Closed-form bounds for a benzenoid C₂₄H₁₄ hydrocarbon of six rings in the Hubbard model

The molecule is C₂₄H₁₄, with the SMILES c1ccc2c(c1)cc1ccc3cc4ccccc4c4ccc2c1c34. Its 24 carbons, numbered in that order, have one π orbital each, and the 29 bonds are 1–2–3–4–5–6, 7–8–…–24, 1–6, 4–22, 5–7, 8–23, 11–24, 13–18 and 19–24. The Hamiltonian is H = −t Σ hᵢⱼ + U Σ nᵢ↑nᵢ↓, where hᵢⱼ = Σσ (c†ᵢσ cⱼσ + h.c.) hops along a bond. Here t = 1 and U = 6, so energies are in units of t.

We bracket E₀, the lowest energy of this finite lattice model with 24 π electrons, from the bond graph and its spectrum. Working figures are rounded, while bounds come from interval arithmetic.

Bounds are rounded outwards (lower ones down, upper ones up), and working figures to the nearest. Gaps and percentages come from the printed bounds.

The graph is bipartite, with the 12 atoms 1, 3, 5, 8, 10, 12, 14, 16, 18, 20, 22 and 24 on one sublattice and 12 on the other, so by Lieb's theorem the ground state has spin 0. Its adjacency matrix A has no zero eigenvalues, and the eigenvalues are ±x, where y = x² solves y¹² − 29y¹¹ + 362y¹⁰ − … + 196 = 0. So x = 2.60369, 2.30948, 2, 1.80530, 1.60573, 1.39153, 1.23751, 1 (three times), 0.68179 and 0.34204. Dropping the repulsion gives E₀ ≥ −2Σx ≥ −33.955.

At half filling the repulsion equals 3Σ(nᵢ − 1)². Shared equally among each atom's bonds, it leaves 29 dimers, whose lowest states are singlets at w/2 − √(w²/4 + 4), with w the mean of 6/degree over the two ends.

degrees | bonds | w | energy ≥
2 and 2 | 8 | 3 | −1.0000
2 and 3 | 12 | 5/2 | −1.1085
3 and 3 | 9 | 2 | −1.2361

These add up to −32.4269. Give each atom all of its repulsion and half of each hop. Its d neighbours act as one orbital with hopping √d/2, so that star's lowest energy is 1.5 − √(2.25 + d). With 14 of degree 2 and 10 of degree 3, E₀ ≥ −14×0.5616 − 10×0.7913 = −15.7754.

Langer and Mattis's bound splits H − 36 by spin, into two copies of Tσ + 1.5Σsᵢ(nᵢσ − ½), where Tσ is one spin's hopping and sᵢ = 2nᵢ,−σ − 1 = ±1 is conserved. With s the diagonal matrix of those signs, each is at least −½tr√(A² + 2.25 − 1.5(As + sA)). Changing sign on one sublattice reverses only the last term, so by concavity it can be dropped:
E₀ ≥ 36 − tr√(A² + 2.25) ≈ 36 − 2(3.00486 + 2.75385 + 2.50000 + 2.34715 + 2.19735 + 2.04606 + 1.94459 + 3×1.80278 + 1.64768 + 1.53850) = −14.77676, and the certified bound is E₀ ≥ −14.777.

For upper bounds, let the two spins fill the negative levels of −A with opposite staggered potentials ±Δ. At Δ = 2.6, with ω = √(x² + Δ²), each eigenvalue ±x contributes −x²/ω to the hopping energy and Δ/ω to the total staggered moment.

x | eigenvalues | ω | x²/ω | Δ/ω
2.60369 | 2 | 3.67957 | 1.84239 | 0.70660
2.30948 | 2 | 3.47760 | 1.53373 | 0.74764
2.00000 | 2 | 3.28024 | 1.21942 | 0.79262
1.80530 | 2 | 3.16530 | 1.02964 | 0.82141
1.60573 | 2 | 3.05587 | 0.84374 | 0.85082
1.39153 | 2 | 2.94896 | 0.65662 | 0.88167
1.23751 | 2 | 2.87948 | 0.53184 | 0.90294
1.00000 | 6 | 2.78568 | 0.35898 | 0.93334
0.68179 | 2 | 2.68791 | 0.17294 | 0.96729
0.34204 | 2 | 2.62240 | 0.04461 | 0.99146

The hopping energy is −17.90374, and the moment per atom is m = 0.871873. Each atom's double occupancy is (1 − mᵢ²)/4, and uneven moments only lower the total, so this spin-density wave's repulsion is at most 36(1 − m²) ≈ 8.63415, and E₀ ≤ −9.269. A self-consistent unrestricted determinant reaches −9.287, with |n↑ − n↓| = 0.89 (1, 2, 3, 6, 7, 9, 10, 12, 14, 15, 16, 17, 20, 21), 0.85 (23, 24) and 0.84 (4, 5, 8, 11, 13, 18, 19, 22) on the atoms in brackets.

A product of singlets puts the six-electron ground state on the hexagons {1, 2, 3, 4, 5, 6}, {13, 14, 15, 16, 17, 18} and {19, 20, 21, 22, 23, 24} (at most −2.6485 each) and the two-electron one on 7–8, 9–10 and 11–12 (3 − √13 = −0.6056 each). The other eight bonds average to zero, so E₀ ≤ −9.762.

With the product of singlets, −14.777 ≤ E₀ ≤ −9.762, a gap of 51% of that state's binding energy from separate atoms. Redoing the closed-form constructions at other U, with Δ retuned (to 0, the free determinant, for U ≤ 2), gives:

U | E₀ ≥ | ≤ spin-density wave | ≤ product of singlets | gap to the best of these
0.5 | −31.131 | −30.954 | −27.122 | 0.57%
1 | −28.641 | −27.954 | −24.487 | 2.5%
2 | −24.500 | −21.954 | −19.936 | 12%
4 | −18.624 | −13.280 | −13.491 | 38%
8 | −12.129 | −7.076 | −7.560 | 60%
16 | −6.853 | −3.602 | −3.919 | 75%